Ground-state bootstrap of a Kerr oscillator with two-photon driving

A bosonic mode a has, with no cut-off on the number of quanta,
  H = a†²a² + 2a†a − 0.5(a†² + a²) − 0.5(a†²a + a†a²).
Bound its lowest eigenvalue E₀ on both sides.

Bounds, including derived ones, are rounded outwards (lower ones down, upper ones up). Widths and growth factors come from the printed numbers, and keep two significant digits.

Means are taken in a ground state, averaged over complex conjugation, so they are real. The equation of motion is
  [a, H] = 2a†a² − a†a − 0.5a² − a† + 2a
For y(m, n) = ⟨a†ᵐaⁿ⟩, stationarity is the recursion
  2(m − n) y(m + 1, n + 1) − 0.5(m − 2n) y(m + 1, n) − 0.5(2m − n) y(m, n + 1) + n y(m + 1, n − 1) + (m − n)(m + n + 1) y(m, n) − m y(m − 1, n + 1) + 0.5n(n − 1) y(m, n − 1) − 0.5m(m − 1) y(m − 1, n) + 0.5n(n − 1) y(m, n − 2) − 0.5m(m − 1) y(m − 2, n) = 0
Some of its first cases, as ⟨[O, H]⟩ = 0, are
  O = a: 2⟨a†a²⟩ − 0.5⟨a²⟩ − ⟨a†a⟩ + ⟨a⟩ = 0
  O = a²: 4⟨a†a³⟩ − ⟨a³⟩ − 2⟨a†a²⟩ + 6⟨a²⟩ − 2⟨a†a⟩ − ⟨a⟩ − 1 = 0
  O = a†a²: 2⟨a†²a³⟩ − 1.5⟨a†²a²⟩ + ⟨a³⟩ + 2⟨a†a²⟩ − ⟨a†a⟩ − ⟨a⟩ = 0
  O = a³: 6⟨a†a⁴⟩ − 1.5⟨a⁴⟩ − 3⟨a†a³⟩ + 12⟨a³⟩ − 3⟨a†a²⟩ − 3⟨a²⟩ − 3⟨a⟩ = 0
No operator lowers the ground energy, so ⟨O†[H, O]⟩ ≥ 0:
  O = a: −2⟨a†²a²⟩ + 1.5⟨a†a²⟩ + ⟨a²⟩ − 2⟨a†a⟩ ≥ 0
  O = a†: 2⟨a†²a²⟩ − 1.5⟨a†a²⟩ − ⟨a²⟩ + 6⟨a†a⟩ − 2⟨a⟩ + 2 ≥ 0
  O = a†a: 0.5⟨a†a²⟩ + 2⟨a²⟩ ≥ 0
  O = a²: −4⟨a†³a³⟩ + 3⟨a†²a³⟩ + 2⟨a†a³⟩ − 6⟨a†²a²⟩ + ⟨a†a²⟩ + ⟨a²⟩ ≥ 0
  O = a†²: 4⟨a†³a³⟩ − 3⟨a†²a³⟩ − 2⟨a†a³⟩ + 30⟨a†²a²⟩ − 15⟨a†a²⟩ − 5⟨a²⟩ + 48⟨a†a⟩ − 12⟨a⟩ + 12 ≥ 0

For a short certificate, H equals −0.1 + v†Gv, where the positive pivots of G's Gaussian elimination show that it is a sum of squares:
  v = (a², a†a, a, a†, 1), G = [0.9848, 0, −0.379, 0, −0.174; 0, 0.0152, −0.1482, 0.0272, 0.00963; −0.379, −0.1482, 1.90494, −0.326, −0.0486; 0, 0.0272, −0.326, 0.0606, 0.0214; −0.174, 0.00963, −0.0486, 0.0214, 0.0394], pivots ≈ 0.98, 0.015, 0.31, 1.6×10⁻⁴, 0.0011
So E₀ ≥ −0.1.

By themselves, squares O†O with O above degree 2 add nothing, since their leading terms can't cancel. They count in the rows that impose both ⟨O†O⟩ ≥ 0 and ⟨O†[H, O]⟩ ≥ 0. The table has the least and greatest ⟨H⟩ that the constraints allow, for all O up to a degree, from exactly checked semidefinite duals. The width between them is relative to 0.0974, the best upper bound's gain over the best coherent state, whose energy is about 0.

constraints | free moments | lower | upper | width | seconds
squares only | 8 | −0.09807 | none | — | 0.01
both, degree 2 | 7 | −0.09807 | −0.0925 | 0.057 | 0.03
both, degree 3 | 10 | −0.097372071 | −0.0973705 | 1.6×10⁻⁵ | 0.05
both, degree 4 | 13 | −0.0973720483 | −0.0973720482 | 1.0×10⁻⁹ | 0.1

A trial state with 70 oscillator states gives E₀ ≤ −0.0973720482. With constraints left out at degree 3, each bound's distance from the opposite end of the best interval, [−0.0973720483, −0.0973720482], grows by the factor in brackets:

restriction | lower | upper
O above degree 2 only annihilates | −0.09787 (×22000) | −0.0934 (×2600)
O above degree 2 has at most one creation operator | −0.09737221 (×7.1) | −0.0938 (×2300)
⟨O†[H, O]⟩ ≥ 0 only to degree 2, stationarity kept | −0.097372133 (×3.7) | −0.0938 (×2300)
⟨O†O⟩ only to degree 2 | −0.09790 (×23000) | −0.097294 (×50)

With ⟨H⟩ at most the trial state's energy, the constraints bound other means, beside uncertified values.

mean of | certified at degree 3 | an optimum with squares only
a†a | [0.04557, 0.04558] | 0.047
a†²a² | [0.04756, 0.04757] | 0.049
a† + a | [0.16919, 0.16920] | 0.17
a†² + a² | [0.40895, 0.40896] | 0.42

The vacuum gives E₀ ≤ 0. On the Fock states |0⟩, |1⟩, |2⟩, |3⟩, |4⟩,
  H = [0, 0, −0.5√2, 0, 0; 0, 2, −0.5√2, −0.5√6, 0; −0.5√2, −0.5√2, 6, −√3, −√3; 0, −0.5√6, −√3, 12, −3; 0, 0, −√3, −3, 20],
and the vector (1, 0.06, 0.14, 0.03, 0.02) gives E₀ ≤ −0.0961. The ratio ⟨a†²a²⟩/⟨a†a⟩² is in [22.892, 22.908], so the quanta are bunched. The variance of i(a† − a) is in [0.6821, 0.6823], below the vacuum's 1.